Effective mass along ∇x from the ground state's density, in a hexagonal lattice with plane group p3

In the infinite continuum, H = −∇² + (∇²√ρ)/√ρ has ground state √ρ, where

ρ = 1 − 0.15 C₁ + 0.15 C₂ − 0.1 C₃
C₁ = cos x + cos y + cos(x − y)
C₂ = sin(2x − y) − sin(x − 2y) − sin(x + y)
C₃ = sin 2x − sin 2y − sin(2x − 2y)

The coordinates are the phases of the reciprocal basis vectors, in which ∇² = ∂x² + ∂x∂y + ∂y². For small k along ∇x the lowest band is φ|k|². Bound φ = m/m*, which is also a mean-field condensate's superfluid fraction at this density.

Bounds are rounded outwards (lower ones down, upper ones up). Percentages come from the printed numbers.

For periodic u, the state √ρ exp(iκ(x + u)) has energy κ²J, where J = ⟨ρ|∇(x + u)|²⟩ is a mean over the cell. The best u is exact to order κ², so φ = min J. Subdividing the cell proves 0.46 ≤ ρ ≤ 1.49, so φ ≥ 0.46. By Cauchy–Schwarz, any conserved current also gives a lower bound. A uniform one gives φ ≥ 1/⟨1/ρ⟩ ≥ 0.90. At fixed x, ρ averages to 1 − 0.15 cos x − 0.1 sin 2x, so the best u(x) gives the harmonic mean of that, φ ≤ 0.984.

Any u has a residual r = ∇·ρ∇(x + u), and correcting it would lower J by exactly ⟨r (−∇·ρ∇)⁻¹ r⟩. Replacing ρ there by its extremes puts the minimum between J − R/0.46 and J − R/1.49, where R = ⟨r (−∇²)⁻¹ r⟩. These 38 waves are needed, with −∇²f = tf:

wave | t | mean square
f₁ = sin x | 1 | 1/2
f₂ = sin(x − y) | 1 | 1/2
f₃ = sin y | 1 | 1/2
f₄ = cos(2x − y) | 3 | 1/2
f₅ = cos(x + y) | 3 | 1/2
f₆ = cos 2x | 4 | 1/2
f₇ = cos(2x − 2y) | 4 | 1/2
f₈ = cos 2y | 4 | 1/2
f₉ = cos x | 1 | 1/2
f₁₀ = cos(x − y) | 1 | 1/2
f₁₁ = cos y | 1 | 1/2
f₁₂ = sin(2x − y) | 3 | 1/2
f₁₃ = sin(x + y) | 3 | 1/2
f₁₄ = sin(x − 2y) | 3 | 1/2
f₁₅ = sin 2x | 4 | 1/2
f₁₆ = sin(2x − 2y) | 4 | 1/2
f₁₇ = sin 2y | 4 | 1/2
f₁₈ = cos(3x − y) | 7 | 1/2
f₁₉ = sin(3x − y) | 7 | 1/2
f₂₀ = cos(3x − 2y) | 7 | 1/2
f₂₁ = sin(3x − 2y) | 7 | 1/2
f₂₂ = cos(2x + y) | 7 | 1/2
f₂₃ = sin(2x + y) | 7 | 1/2
f₂₄ = sin(2x − 3y) | 7 | 1/2
f₂₅ = cos(x + 2y) | 7 | 1/2
f₂₆ = sin(x + 2y) | 7 | 1/2
f₂₇ = sin(x − 3y) | 7 | 1/2
f₂₈ = cos 3x | 9 | 1/2
f₂₉ = sin 3x | 9 | 1/2
f₃₀ = sin(3x − 3y) | 9 | 1/2
f₃₁ = sin 3y | 9 | 1/2
f₃₂ = sin(4x − 2y) | 12 | 1/2
f₃₃ = sin(2x + 2y) | 12 | 1/2
f₃₄ = sin(4x − y) | 13 | 1/2
f₃₅ = sin(4x − 3y) | 13 | 1/2
f₃₆ = sin(3x + y) | 13 | 1/2
f₃₇ = sin(x + 3y) | 13 | 1/2
f₃₈ = sin 4x | 16 | 1/2

∇x·∇C₁ = −f₁ − 0.5 f₂ − 0.5 f₃, ∇x·∇C₂ = 1.5 f₄ − 1.5 f₅ and ∇x·∇C₃ = 2 f₆ − f₇ − f₈. So u = 0 has r = 0.15 f₁ + 0.075 f₂ + 0.075 f₃ + 0.225 f₄ − 0.225 f₅ − 0.2 f₆ + 0.1 f₇ + 0.1 f₈ and R = 0.15²×(1/2)/1 + 0.075²×(1/2)/1 + 0.075²×(1/2)/1 + 0.225²×(1/2)/3 + 0.225²×(1/2)/3 + 0.2²×(1/2)/4 + 0.1²×(1/2)/4 + 0.1²×(1/2)/4 ≈ 0.04125, giving 0.910 ≤ φ ≤ 0.973. Next vary u in f₁, f₄, f₅ and f₆.

−∇·(C₁∇f₁) = (1/4) f₂ + (1/4) f₃ + (3/4) f₁₂ + (3/4) f₁₃ + f₁₅
−∇·(C₂∇f₁) = (1/2) f₇ − (1/2) f₈ − (1/4) f₁₀ + (1/4) f₁₁ − (5/4) f₁₈ + (5/4) f₂₂
−∇·(C₃∇f₁) = −(1/2) f₉ + f₂₀ + f₂₅ − (3/2) f₂₈
−∇·(C₁∇f₄) = (3/2) f₆ + (3/2) f₇ + (3/4) f₉ + (3/4) f₁₀ + (9/4) f₁₈ + (9/4) f₂₀
−∇·(C₂∇f₄) = (3/4) f₁₃ + (3/4) f₁₄ − (9/4) f₂₉ − (9/4) f₃₀ + 3 f₃₂
−∇·(C₃∇f₄) = −(3/2) f₂₃ + (3/2) f₂₄ + 3 f₃₄ − 3 f₃₅
−∇·(C₁∇f₅) = (3/2) f₆ + (3/2) f₈ + (3/4) f₉ + (3/4) f₁₁ + (9/4) f₂₂ + (9/4) f₂₅
−∇·(C₂∇f₅) = −(3/4) f₁₂ + (3/4) f₁₄ + (9/4) f₂₉ + (9/4) f₃₁ − 3 f₃₃
−∇·(C₃∇f₅) = −(3/2) f₁₉ − (3/2) f₂₇ + 3 f₃₆ − 3 f₃₇
−∇·(C₁∇f₆) = (3/2) f₄ + (3/2) f₅ + f₉ + (5/2) f₁₈ + (5/2) f₂₂ + 3 f₂₈
−∇·(C₂∇f₆) = (1/2) f₂ − (1/2) f₃ − 2 f₂₁ + 2 f₂₆ + (7/2) f₃₄ − (7/2) f₃₆
−∇·(C₃∇f₆) = f₁₆ + f₁₇ − 3 f₃₂ − 3 f₃₃ + 4 f₃₈

With coefficients c₁, c₄, c₅ and c₆, J = 1 − 0.15 c₁ − 0.225 c₄ + 0.225 c₅ + 0.2 c₆ + 0.5 c₁² + 1.5 c₄² − 0.225 c₄c₆ + 1.5 c₅² − 0.225 c₅c₆ + 2 c₆². Near its minimum, u = 0.15 f₁ + 0.07 f₄ − 0.08 f₅ − 0.05 f₆ has J ≈ 0.9668 and
r = 0.084375 f₂ + 0.076875 f₃ + 0.00375 f₄ + 0.00375 f₅ − 0.00225 f₆ + 0.1045 f₇ + 0.09325 f₈ − 0.016125 f₉ + 0.0135 f₁₀ − 0.014625 f₁₁ + 0.007875 f₁₂ + 0.009 f₁₃ + 0.001125 f₁₄ + 0.0225 f₁₅ − 0.005 f₁₆ − 0.005 f₁₇ + 0.033 f₁₈ + 0.012 f₁₉ + 0.038625 f₂₀ − 0.015 f₂₁ − 0.073875 f₂₂ − 0.0105 f₂₃ + 0.0105 f₂₄ − 0.012 f₂₅ + 0.015 f₂₆ + 0.012 f₂₇ − 0.045 f₂₈ + 0.050625 f₂₉ + 0.023625 f₃₀ + 0.027 f₃₁ − 0.0165 f₃₂ − 0.021 f₃₃ + 0.04725 f₃₄ − 0.021 f₃₅ − 0.05025 f₃₆ + 0.024 f₃₇ − 0.02 f₃₈.
Then R ≈ 0.01064 (its largest parts being 33% from f₂, 28% from f₃ and 13% from f₇), so 0.943 ≤ φ ≤ 0.960. The best u has the symmetry of ∇x·∇ρ, and all such waves up to a cutoff give:

symmetrized waves in u | J ≤ | φ ≥ | φ ≤ | width/(1 − φ) | time
18 with t ≤ 4 | 0.9574 | 0.9535 | 0.9562 | 6.0% | 10 ms
42 with t ≤ 12 | 0.95584 | 0.95478 | 0.95551 | 1.6% | 0.9 ms
96 with t ≤ 27 | 0.955303 | 0.955277 | 0.955295 | 0.040% | 5 ms
222 with t ≤ 61 | 0.95528896 | 0.95528876 | 0.95528890 | 0.00031% | 18 ms

So 1.04680374 ≤ m*/m ≤ 1.04680391. Second order in ρ − 1 gives 1 − 0.04125, which is provably too high, by about 7.7% of 1 − φ.

Changing the modulation gives:

ρ | second order | certified φ
1 − 0.075 C₁ + 0.075 C₂ − 0.05 C₃ | 0.9897 | [0.9894, 0.9895]
1 + 0.075 C₁ − 0.075 C₂ + 0.05 C₃ | 0.9897 | [0.9896, 0.9897]
1 + 0.15 C₂ − 0.1 C₃ | 0.9756 | [0.9748, 0.9749]
1 − 0.15 C₁ − 0.1 C₃ | 0.9756 | [0.9739, 0.9740]
1 − 0.15 C₁ + 0.15 C₂ | 0.9663 | [0.9638, 0.9639]